An electron in a disc with a magnetic field: local-energy bounds

In effective atomic units, H = ½(−i∇ + A)² acts in the 2D continuum region r < 3, with ψ = 0 at r = 3. The vector potential A_φ = 0.125r describes a uniform field B = 0.25. States go as e^(imφ). Bound E, the lowest level with m = 1, from both sides. Levels are counted within that sector.

Bounds, including intermediate ones, are rounded outwards (lower ones down, upper ones up). Gaps and shortfalls come from the printed numbers.

Here ½(m/r + A_φ)² = 0.5/r² + 0.125 + 0.0078125r². Since 0.125 + 0.0078125r² ≥ 0.125, and the lowest level without it is at least 0.8156, E ≥ 0.9406.

Put r = 3x and write the radial function as r f(x). On 0 < x < 1,
  Hf = [−64x f″ − 192f′ + (144x + 81x³)f]/(1152x).
The boundary condition is f(1) = 0. If f > 0 inside, E lies between the extremes of the local energy e = Hf/f (Barta). For e to stay finite, f needs f′(0) = 0 and f″(1) = −3f′(1).

For f = a₀ + a₁x + a₂x² + a₃x³ that means a₁ = 0, a₀ + a₁ + a₂ + a₃ = 0 and 3a₁ + 8a₂ + 15a₃ = 0, so f = 7 − 15x² + 8x³ = (1 − x)(7 + 7x − 8x²). Then e = (2896 + 336x − 195x² + 189x³ − 216x⁴)/(2688 + 2688x − 3072x²), which is least near x = 0.40 and greatest at x = 1, so 0.918 ≤ E ≤ 1.307.

Degree 5 allows:
  f = (1 − x)(5 + 5x − 4x² − 5x³ + 3x⁴) = 5 − 9x² − x³ + 8x⁴ − 3x⁵,
  f′ = −18x − 3x² + 32x³ − 15x⁴,
  f″ = −18 − 6x + 96x² − 60x³,
  1152x·Hf = 5328x + 960x² − 13179x³ + 6576x⁴ + 423x⁵ − 513x⁶ + 648x⁷ − 243x⁸,
  e = (1776 + 2096x − 2297x² − 105x³ + 36x⁴ − 135x⁵ + 81x⁶)/(1920 + 1920x − 1536x² − 1920x³ + 1152x⁴).
Expand both polynomials in x^j(1 − x)^(6 − j):
j | numerator | denominator | ratio
0 | 1776 | 1920 | 0.9250
1 | 12752 | 13440 | 0.9488
2 | 34823 | 36864 | 0.9446
3 | 47187 | 49536 | 0.9526
4 | 33539 | 34176 | 0.9814
5 | 11570 | 11520 | 1.0043
6 | 1452 | 1536 | 0.9453
The denominators are positive, so f has no other zero and e is a weighted mean of the ratios. Rows 0 and 5, rounded outwards, prove 0.9250 ≤ E ≤ 1.0044. Subdivision sharpens that to 0.9250 ≤ E ≤ 0.9791, with e least at x = 0.

The next level in the sector is Δ ≈ 1.92 higher. Polynomials fitted to flatten e about a numerical solution's energy, checked exactly, give:
degree | lower | upper | gap/Δ | seconds
5 | 0.951 | 0.977 | 0.014 | 0.008
7 | 0.96363 | 0.96441 | 4.1e-4 | 0.01
9 | 0.964009 | 0.964025 | 8.3e-6 | 0.01
11 | 0.96401706 | 0.96401727 | 1.1e-7 | 0.02

At E ≈ 0.9640 the eigenfunction's series begins 1 − 1.89x² + 1.24x⁴, and f/5 begins 1 − 1.8x² − 0.2x³ + 1.6x⁴ − 0.6x⁵. The printed f of degree 5 has ⟨r⟩ ≈ 1.656, against 1.651 for the eigenfunction (both uncertified). Its bounds are 0.028 Δ apart, while its mean energy is only 2.9e-5 Δ above E (from unrounded values). The comparison bound falls short of the best upper bound by 0.012 Δ (potential's minimum).

Local-energy bounds on the lowest level at five values of m:
m | lower | upper
1 | 0.9640 | 0.9641
0 | 0.3365 | 0.3366
−1 | 0.7140 | 0.7141
−2 | 1.2439 | 1.2440
−3 | 1.9190 | 1.9191
So E lies above the lowest levels of m = 0 and −1, and below every level of m = −2 and −3.